Bazley's projection for a perturbed oscillator on the line

(a) A particle on the line has H = −d²/dx² + V with V = V₀ + P, V₀ = x²/4 and P = 1/(x² + 2) (ħ²/2m = 1). E₀ is its lowest energy. Bound E₀ from below using only matrix elements of 1/P.
(b) E₀ is its lowest energy among odd states. The rest is as in (a).

Bounds are rounded outwards (lower ones down, upper ones up). Gaps and percentages come from the rounded numbers as printed.

(a) The ground state has no node, so work among even states. By symmetry all formulas are written for x > 0.

With V₀ alone the levels are eₙ = (1/2)(4n + 1), so E₀ ≥ 1/2. As P > 0, Cauchy–Schwarz gives P ≥ Σ|φᵢ⟩(M⁻¹)ᵢⱼ⟨φⱼ| over the first few eigenfunctions, with Mᵢⱼ = (φᵢ, φⱼ/P). This leaves all other levels unmoved. Here 1/P = x² + 2. In units of ‖φ₀‖², integrals are averages over e^(−x²/2), with ⟨xⁿ⁺²⟩/⟨xⁿ⟩ = n + 1.

Start with φ₀ = e^(−x²/4):
  M₀₀ = ⟨2 + x²⟩ = 2 + 1 = 3
The lowest level moves to 1/2 + 1/3 = 5/6, which is under e₁ = 5/2 and so bounds E₀.

Add φ₁ = (1 − x²)e^(−x²/4), of energy 5/2 and squared norm 2:
  M₀₁ = ⟨2 − x² − x⁴⟩ = 2 − 1 − 3 = −2
  M₁₁ = ⟨2 − 3x² + x⁶⟩ = 2 − 3 + 15 = 14
On this span the operator is diag(e) + M⁻¹diag(‖φ‖²) = [[33/38, 2/19], [1/19, 101/38]]. Its characteristic equation 76E² − 268E + 175 = 0 has no root below 0.8653, which is under e₂ = 9/2 and so bounds E₀.

Add φ₂ = (1 − 2x² + x⁴/3)e^(−x²/4), of energy 9/2 and squared norm 8/3:
  M₀₂ = ⟨2 − 3x² − 4x⁴/3 + x⁶/3⟩ = 2 − 3 − 4 + 5 = 0
  M₁₂ = ⟨2 − 5x² + 5x⁴/3 + 5x⁶/3 − x⁸/3⟩ = 2 − 5 + 5 + 25 − 35 = −8
  M₂₂ = ⟨2 − 7x² + 16x⁴/3 + 2x⁶ − 10x⁸/9 + x¹⁰/9⟩ = 2 − 7 + 16 + 30 − 350/3 + 105 = 88/3
On this span the operator is diag(e) + M⁻¹diag(‖φ‖²) = [[303/346, 22/173, 8/173], [11/173, 931/346, 12/173], [3/173, 9/173, 1595/346]]. Its characteristic equation 1384E³ − 11316E² + 25998E − 14975 = 0 has no root below 0.8711, which is under e₃ = 13/2 and so bounds E₀.

Upper bound. Take ψ = (2 + x²)φ with φ = e^(−x²/2), where the prefactor cancels the denominator of P. Averaging over the normalized φ², ⟨xⁿ⁺²⟩/⟨xⁿ⟩ = (n + 1)/2, so ⟨x²⟩ = 1/2, ⟨x⁴⟩ = 3/4 and ⟨x⁶⟩ = 15/8. Then
  norm = ⟨x⁴ + 4x² + 4⟩ = 3/4 + 2 + 4 = 27/4
  kinetic = ⟨x⁶⟩ = 15/8
  potential = ⟨x⁶/4 + x⁴ + 2x² + 2⟩ = 15/32 + 3/4 + 1 + 2 = 135/32
and E₀ ≤ (15/8 + 135/32)/(27/4) = 65/72 < 0.9028.

So 0.8711 ≤ E₀ ≤ 0.9028, a gap of 8.5% of the shift that P causes (0.373). Numerically (uncertified) E₀ ≈ 0.87341. On the same scale the lower bounds 0.5000, 0.8333, 0.8653 and 0.8711 miss it by 100%, 11%, 2.2% and 0.62%, and the upper by 7.9%.

(b) Writing ψ = xf(|x|) makes f a radial function in 3 dimensions, with ∇²f = f″ + 2f′/x and weight x². Below, x stands for |x|.

With V₀ alone the levels are eₙ = (1/2)(4n + 3), so E₀ ≥ 3/2. Here 1/P = x² + 2. In units of ‖φ₀‖², integrals are averages over e^(−x²/2), with ⟨xⁿ⁺²⟩/⟨xⁿ⟩ = n + 3.

Start with φ₀ = e^(−x²/4):
  M₀₀ = ⟨2 + x²⟩ = 2 + 3 = 5
The lowest level moves to 3/2 + 1/5 = 17/10, which is under e₁ = 7/2 and so bounds E₀.

Add φ₁ = (1 − x²/3)e^(−x²/4), of energy 7/2 and squared norm 2/3:
  M₀₁ = ⟨2 + x²/3 − x⁴/3⟩ = 2 + 1 − 5 = −2
  M₁₁ = ⟨2 − x²/3 − 4x⁴/9 + x⁶/9⟩ = 2 − 1 − 20/3 + 35/3 = 6
On this span the operator is diag(e) + M⁻¹diag(‖φ‖²) = [[45/26, 2/39], [1/13, 283/78]]. Its characteristic equation 156E² − 836E + 979 = 0 has no root below 1.7286, which is under e₂ = 11/2 and so bounds E₀.

Add φ₂ = (1 − 2x²/3 + x⁴/15)e^(−x²/4), of energy 11/2 and squared norm 8/15:
  M₀₂ = ⟨2 − x²/3 − 8x⁴/15 + x⁶/15⟩ = 2 − 1 − 8 + 7 = 0
  M₁₂ = ⟨2 − x² − 19x⁴/45 + 11x⁶/45 − x⁸/45⟩ = 2 − 3 − 19/3 + 77/3 − 21 = −8/3
  M₂₂ = ⟨2 − 5x²/3 − 8x⁴/45 + 2x⁶/5 − 2x⁸/25 + x¹⁰/225⟩ = 2 − 5 − 8/3 + 42 − 378/5 + 231/5 = 104/15
On this span the operator is diag(e) + M⁻¹diag(‖φ‖²) = [[1415/814, 26/407, 8/407], [39/407, 2979/814, 20/407], [15/407, 25/407, 4555/814]]. Its characteristic equation 3256E³ − 35796E² + 119034E − 115775 = 0 has no root below 1.7349, which is under e₃ = 15/2 and so bounds E₀.

Upper bound. Take f = (2 + x²)φ with φ = e^(−3x²/8), where the prefactor cancels the denominator of P. Averaging over the normalized φ², ⟨xⁿ⁺²⟩/⟨xⁿ⟩ = 2(n + 3)/3, so ⟨x²⟩ = 2, ⟨x⁴⟩ = 20/3 and ⟨x⁶⟩ = 280/9. Then
  norm = ⟨x⁴ + 4x² + 4⟩ = 20/3 + 8 + 4 = 56/3
  kinetic = ⟨9x⁶/16 − 3x⁴/4 + x²/4⟩ = 35/2 − 5 + 1/2 = 13
  potential = ⟨x⁶/4 + x⁴ + 2x² + 2⟩ = 70/9 + 20/3 + 4 + 2 = 184/9
and E₀ ≤ (13 + 184/9)/(56/3) = 43/24 < 1.7917.

So 1.7349 ≤ E₀ ≤ 1.7917, a gap of 24% of the shift that P causes (0.238). Numerically (uncertified) E₀ ≈ 1.73788. On the same scale the lower bounds 1.5000, 1.7000, 1.7286 and 1.7349 miss it by 100%, 16%, 3.9% and 1.3%, and the upper by 23%.